Five protons in the 0h11/2 shell with pairing and a quadrupole force: bounds on the lowest I = 9/2 level

Five protons occupy one j = 11/2 orbit, a finite basis of 12 states, as in the simplest model of ¹⁵¹Tm on a ¹⁴⁶Gd core. In MeV,
H = −1.5 n₀ − 0.76 n₂ − 0.27 n₄ + 0.26 n₆ + 0.51 n₈ + 0.05 n₁₀,
where n_J counts the pairs of angular momentum J = 0, 2, …, 10. The pair energies are those of a quadrupole–quadrupole attraction, rounded, with a further 0.5 MeV of attraction for J = 0. Bound E, the lowest of the four levels with total spin I = 9/2.

Bounds are rounded outwards (lower ones down, upper ones up), and the certificate's collected terms down. Gaps and percentages come from the printed numbers.

⟨H⟩ depends only on the mean n_J ≥ 0, so minimizing it under any conditions that every state obeys bounds E from below. There are 5·4/2 = 10 pairs, so E ≥ 10·(−1.5) = −15. Written as a sum over pairs, I² fixes X = 6 n₂ + 20 n₄ + 42 n₆ + 72 n₈ + 110 n₁₀ at I(I + 1) + 5·3·j(j + 1) = 99/4 + 2145/4 = 561. These sum rules give −7.10, at n₀ = 49/10 and n₁₀ = 51/10.

The square of the rank-k multipole operator (k = 2, …, 11) can't be negative. Recoupled into pairs, it is G_k = 5 + 2 Σ R_k(J) n_J ≥ 0, with R_k(J) = −12{11/2 11/2 J; 11/2 11/2 k} (a 6j symbol). With v particles unpaired (the seniority), the quasi-spin Casimir gives n₀ = (5 − v)(9 − v)/24. The levels divide into 2 with v = 3 and 2 with v = 5, so n₀ ≤ 1/2.

Of these 11 inequalities the minimum violates six. Each step imposes the violated one that raises the bound most. Only the closest runners-up are named, and bounds come from the unrounded minima.
1. G₃ = 5 − (6006 n₀ + 3198 n₂ − 1058 n₄ − 2730 n₆ + 294 n₈ + 2574 n₁₀)/3003 is −9.17 there. Imposing G₃ ≥ 0 gives E ≥ −3.04, at n₀ ≈ 1.401, n₄ ≈ 4.277 and n₁₀ ≈ 4.322. In its place, G₁₁ (which was −4.8) would give −3.53, n₀ ≤ 1/2 would give −4.05 and G₅ (which was −8.2) would give −4.33.
2. Imposing n₀ ≤ 1/2 gives E ≥ −2.65, at n₀ = 1/2, n₂ ≈ 1.47, n₄ ≈ 3.68 and n₁₀ ≈ 4.35. In its place, G₇ (which was −0.68) would give −2.97 and G₄ (which was −0.023) would give −3.04.
3. G₄ = 5 + (6006 n₀ + 1614 n₂ − 2593 n₄ − 525 n₆ + 2373 n₈ − 2871 n₁₀)/3003 is −0.55 there. Imposing G₄ ≥ 0 gives E ≥ −2.57, at n₀ = 1/2, n₂ ≈ 1.67, n₄ ≈ 3.16, n₆ ≈ 0.377 and n₁₀ ≈ 4.29.
Now all 11 hold. For a certificate, subtract the conditions with rounded multipliers, collect terms, and give all 10 pairs the lowest coefficient:
H ≥ H − 0.4043 G₃ − 0.5274 (1/2 − n₀) − 0.1506 G₄ − 0.009144 (X − 561)
≥ 2.0915 − 0.4652 n₀ − 0.4653 n₂ − 0.4653 n₄ − 0.4653 n₆ − 0.2278 n₈ − 0.4654 n₁₀
≥ 2.0915 − 10·0.4654 ≥ −2.57.
Leaving out one group at a time, the linear program falls to −4.05 without the odd-rank G_k, to −2.96 without seniority and to −2.65 without the even-rank G_k.

Trial states in this sector bound E from above. The best I = 9/2 vector in 39 determinants (20 ms), with n_J ≈ 0.48, 1.76, 1.65, 1.55, 1.29, 3.27, gives E ≤ −1.27. (A state of greatest G₂ does as well, to two decimals.) The best vector's excess of 1.30 MeV over −2.57 comes from the certificate's terms (multiplier times value in the unrounded state), led by 0.4043·1.22 for G₃ (38%), 0.1506·3.11 for G₄ (36%) and 0.2376·1.29 for n₈ (24%). The other 2% is rounding and smaller terms.

For O of the form a†a†a† (T1) or a†a†a (T2), the three-body terms of O†O + OO† ≥ 0 cancel, which leaves 28 matrix conditions on the n_J, of size ≤ 6. Step 3 violates 14, above all T2 at rank 5/2. That one implies 78 n₀ + 33 n₂ + 12 n₄ + 55 n₆ + 157 n₈ − 93 n₁₀ ≥ 0, where step 3 has −246, and this cut alone gives −1.95. With all 28, a minimum (uncertified) has n_J ≈ 0.50, 1.73, 1.95, 1.33, 1.00, 3.49.
conditions | E ≥ | gap | time
sum rules | −7.10 | 280% | <1 ms
linear program | −2.57 | 63% | 1 ms
+ T1 | −1.94 | 32% | 20 ms
+ T2 | −1.57 | 14% | 50 ms
Gaps to the upper bound are shares of the 2.08 MeV of binding below 0.81, the mean energy of all states. So −1.57 ≤ E ≤ −1.27 MeV, with the lower bound from the T2 row, whose own certificate isn't printed.

Adding ⟨H⟩ ≤ −1.27 and extremizing each n_J encloses its mean in the true lowest state.
J | linear program | + T1, T2
0 | 0.00 to 0.50 | 0.00 to 0.50
2 | 0.18 to 3.56 | 0.85 to 2.59
4 | 0.00 to 4.59 | 1.07 to 3.15
6 | 0.00 to 3.43 | 0.62 to 2.11
8 | 0.00 to 2.61 | 0.81 to 1.88
10 | 2.90 to 4.30 | 3.09 to 3.50